Two equal rooms joined by one door

The hard box 0 < x < 8, 0 < y < 9 has a thin hard wall at x = 4, open for 0 < y < 3. Bound the lowest levels of the continuum −∇².

Bounds, including those on the lowest level's shift, are rounded outwards (lower ones down, upper ones up). Gaps and the shift come from the printed numbers.

Without the wall, the first levels are 145π²/5184 = 0.2761 and 337π²/5184 = 0.6416. With the door shut, the first is 97π²/1296 = 0.738697. At energy E, the mode sin qy with q = mπ/9 has κ = √(q² − E), and with unit value at the wall and zero at both ends, its slope drops there by D = 2κ coth 4κ.

Weinstein's method lowers the levels by relaxing ψ = 0 on the wall to the single condition ∫gψ dy = 0. Take g = 12 on (3, 3.25) and 1 on (3.25, 9), so that G = ∫g sin qy dy = [12 cos(3q) − 11 cos(13q/4) − cos(9q)]/q. At E = 0.573:

m | κ | D | G | G²/D ≤
1 | 0.6717i | −2.747 | 6.736 | −16.51
2 | 0.2926i | 0.2477 | 0.101 | 0.05
3 | 0.7236 | 1.456 | −0.358 | 0.09
4 | 1.1733 | 2.347 | −3.645 | 5.67
5 | 1.5726 | 3.145 | −1.152 | 0.43
6 | 1.953 | 3.906 | 0.704 | 0.13
7 | 2.3233 | 4.647 | 3.257 | 2.29
8 | 2.688 | 5.376 | 1.195 | 0.27
9 | 3.049 | 6.098 | −1.026 | 0.18
10 | 3.4076 | 6.815 | −3.083 | 1.40

The later terms add at most 5.94, for a total of at most −0.06. A negative total means that the constraint removes the one level below E, so λ₁ ≥ 0.573. From above, let ψ solve −∇²ψ = Eψ in each room. Across the door it is piecewise linear, with 0 at the ends and 6 at 1.5 and 5 at 2.5. Its transform is F = [5 sin(3q/2) + 9 sin(5q/2) − 10 sin(3q)]/q². At E = 0.653:

m | κ | D | F | F²D ≤
1 | 0.7288i | −6.328 | 6.025 | −229.7
2 | 0.406955i | −0.04646 | 9.301 | −4.0
3 | 0.6661 | 1.345 | 8.663 | 101.0
4 | 1.1387 | 2.278 | 5.084 | 58.9
5 | 1.547 | 3.094 | 0.887 | 2.5
6 | 1.932 | 3.864 | −1.777 | 12.3
7 | 2.306 | 4.612 | −2.131 | 21.0
8 | 2.673 | 5.346 | −0.924 | 4.6
9 | 3.036 | 6.072 | 0.405 | 1.0
10 | 3.396 | 6.792 | 0.830 | 4.7

The later terms add at most 27.2, for a total of at most −0.5. This has the sign of ∫|∇ψ|² − Eψ², so λ₁ ≤ 0.653. With several functions of each kind the sums become matrices, whose negative eigenvalues count the levels. The first row below starts afresh, with a constant g on each piece of wall and a single hat function in each door, and later rows subdivide these, most finely near the wall's tips. Levels that the first row already fixes to within 0.05% are left out.

functions g, ψ | λ₁ | λ₃ | λ₅ | λ₁'s gap/shift | time
1, 1 | 0.508 to 0.676 | 0.838 to 0.978 | 1.25 to 1.55 | 177% | 0.2 s
4, 3 | 0.636 to 0.649 | 0.925 to 0.962 | 1.519 to 1.542 | 14% | 0.1 s
8, 7 | 0.6425 to 0.6452 | 0.9541 to 0.9581 | 1.526 to 1.536 | 2.9% | 0.2 s
16, 15 | 0.64378 to 0.64403 | 0.9567 to 0.9573 | 1.533 to 1.535 | 0.26% | 0.3 s

The shift of λ₁ from the shut room is 0.09466 to 0.09492, and the table divides by the first. This shift is also the splitting from the lowest odd state, since that ignores the door.